Freezing one spin at a time: a lower bound for an 11-site piece of the triangular lattice in the attractive Hubbard model

The sites, with one orbital each, lie on a triangular grid:

   1       2
 3   4   5   6   7
       8   9  10
            11

The 18 nearest-neighbour bonds are 3–4–5–6–7, 8–9–10–11, 1–3, 1–4, 2–5, 2–6, 4–8, 5–8, 5–9, 6–9, 6–10, 7–10 and 9–11. The Hamiltonian is H = −t Σ hᵢⱼ + U Σ nᵢ↑nᵢ↓, where hᵢⱼ = Σσ (c†ᵢσ cⱼσ + h.c.) hops along a bond. Here t = 1 and U = −4, so energies are in units of t.

We bound E₀, the lowest energy of this finite lattice model with 12 electrons, from below using only 11×11 matrices.

Bounds are rounded outwards (lower ones down, upper ones up), unless marked “about”. Gaps and percentages come from the printed numbers.

The one-electron levels are −3.802, −2.335, −1.297, −1, −0.089, 0.798, 1, 1.286, 1.444, 1.842 and 2.153, so 12 free electrons close a shell below a gap of 0.202. Minimizing the one-body part and the interaction separately gives about −39.45. From above, the best determinant found gives −30.706 and a Lanczos vector of spin 0 over 213,444 determinants gives E₀ ≤ −32.157, a correlation energy of 1.451.

Every multiplet has a state with six electrons of each spin. Write H = H↑ + H↓, where H↑ has the up spins' one-body terms and half of the interaction. The down electrons don't move in H↑ (a Falicov–Kimball model), so its minimum is found by freezing them on six sites, lowering those by 2, and filling the lowest six levels. H↓ has the same minimum. There are 462 patterns, in 336 symmetry classes, and all were bounded in interval arithmetic in 0.01 s. These are the lowest eight and the highest two. A bond is cut if just one of its ends holds a frozen electron.

frozen on | equivalent patterns | bonds cut | moving electrons there | energy ≥
{1, 2, 4, 7, 9, 11} | 2 | 13 | 4.92 | −16.5257
{1, 2, 3, 7, 8, 11} | 1 | 11 | 4.89 | −16.5123
{1, 2, 7, 8, 9, 11} | 2 | 12 | 4.87 | −16.4714
{1, 2, 6, 7, 8, 11} | 2 | 12 | 4.89 | −16.4253
{1, 2, 3, 7, 8, 9} | 1 | 12 | 4.91 | −16.3844
{1, 2, 4, 7, 8, 11} | 2 | 11 | 4.86 | −16.3528
{1, 2, 3, 6, 8, 11} | 1 | 12 | 4.92 | −16.3491
{2, 4, 7, 8, 9, 11} | 1 | 12 | 4.81 | −16.3487
{1, 2, 3, 4, 5, 8} | 1 | 4 | 4.66 | −15.3695
{1, 3, 4, 5, 6, 8} | 1 | 7 | 4.43 | −15.3284

With {1, 2, 4, 7, 9, 11} frozen, the filled levels are −4.811, −3.743, −2.722, −2.458, −1.716 and −1.075, and the next is 0.248. No pattern cuts more than its 13 bonds. Before rounding, the filled levels add up to the table's first energy, so E₀ ≥ 2×(−16.5257) = −33.0514. That closes 88% of the distance from −39.45 to the upper bound and leaves 62% of the correlation energy.

Nothing yet makes the frozen and the moving electrons share one density, as the two spins do at Sᶻ = 0 in any multiplet. Adding Σ wᵢ(nᵢ↑ − nᵢ↓) to H↑ and subtracting it from H↓ leaves H unchanged, and keeps the halves mirror images. A moving electron now pays wᵢ and a frozen one −wᵢ. The table gives mean densities per spin and site for the pattern above, each rounded on its own, and tuned values of w, with w₁ = 0.

equivalent sites | frozen | moving | trial state | w
1, 3 | 1/2 | 0.50 | 0.61 | 0
2 | 1 | 0.85 | 0.75 | −0.05
4 | 1 | 0.76 | 0.46 | 0.27
5 | 0 | 0.26 | 0.34 | 0.47
6 | 0 | 0.25 | 0.38 | 0.49
7 | 1 | 0.81 | 0.73 | −0.13
8 | 0 | 0.24 | 0.55 | 0.17
9 | 1 | 0.73 | 0.48 | 0.31
10 | 0 | 0.21 | 0.33 | 0.49
11 | 1 | 0.90 | 0.76 | −0.05

lowest patterns now | bonds cut | filled levels' sum ≥ | Σw over the pattern | energy ≥
{1, 2, 4, 7, 9, 11} | 13 | −15.9328 | 0.35 | −16.2828
{1, 2, 4, 9, 10, 11} | 11 | −15.3124 | 0.97 | −16.2824
{1, 2, 3, 6, 8, 11} | 12 | −15.7212 | 0.56 | −16.2812
{1, 3, 5, 7, 8, 10} | 12 | −15.2811 | 1 | −16.2811
{1, 3, 6, 7, 8, 10} | 10 | −15.2603 | 1.02 | −16.2803
{2, 6, 7, 8, 9, 11} | 9 | −15.5402 | 0.74 | −16.2802

So E₀ ≥ 2×(−16.2828) = −32.5656, and the gap shrinks by 54%, to 28% of the correlation energy. For other U and electron numbers N the same steps give:

U | N | a lowest pattern at w = 0 | bonds cut | E₀ ≥ | with tuned w | E₀ ≤ (determinant)
0.5 | 12 | {1, 3, 4, 5, 6, 10} | 10 | −14.134 | −13.836 | −13.744
2 | 12 | {1, 3, 4, 5, 6, 10} | 10 | −10.644 | −9.955 | −8.977
4 | 12 | {4, 5, 6, 8, 9, 10} | 8 | −6.886 | −5.896 | −3.409
8 | 12 | {4, 5, 6, 8, 9, 10} | 8 | −1.064 | 0.002 | 2.830
16 | 12 | {4, 5, 6, 8, 9, 10} | 8 | 8.211 | 9.252 | 11.822
−4 | 6 | {1, 5, 10} | 11 | −20.967 | −20.638 | −18.874
−4 | 8 | {1, 2, 8, 10} | 11 | −25.615 | −25.465 | −23.253
−4 | 10 | {1, 2, 7, 8, 11} | 11 | −29.896 | −29.321 | −27.252
−4 | 14 | {1, 2, 3, 7, 8, 9, 11} | 12 | −36.059 | −35.443 | −33.980
−4 | 16 | {1, 2, 3, 4, 7, 8, 9, 11} | 10 | −38.513 | −38.023 | −36.837
−4 | 18 | {1, 2, 3, 4, 7, 8, 9, 10, 11} | 8 | −40.702 | −40.300 | −39.451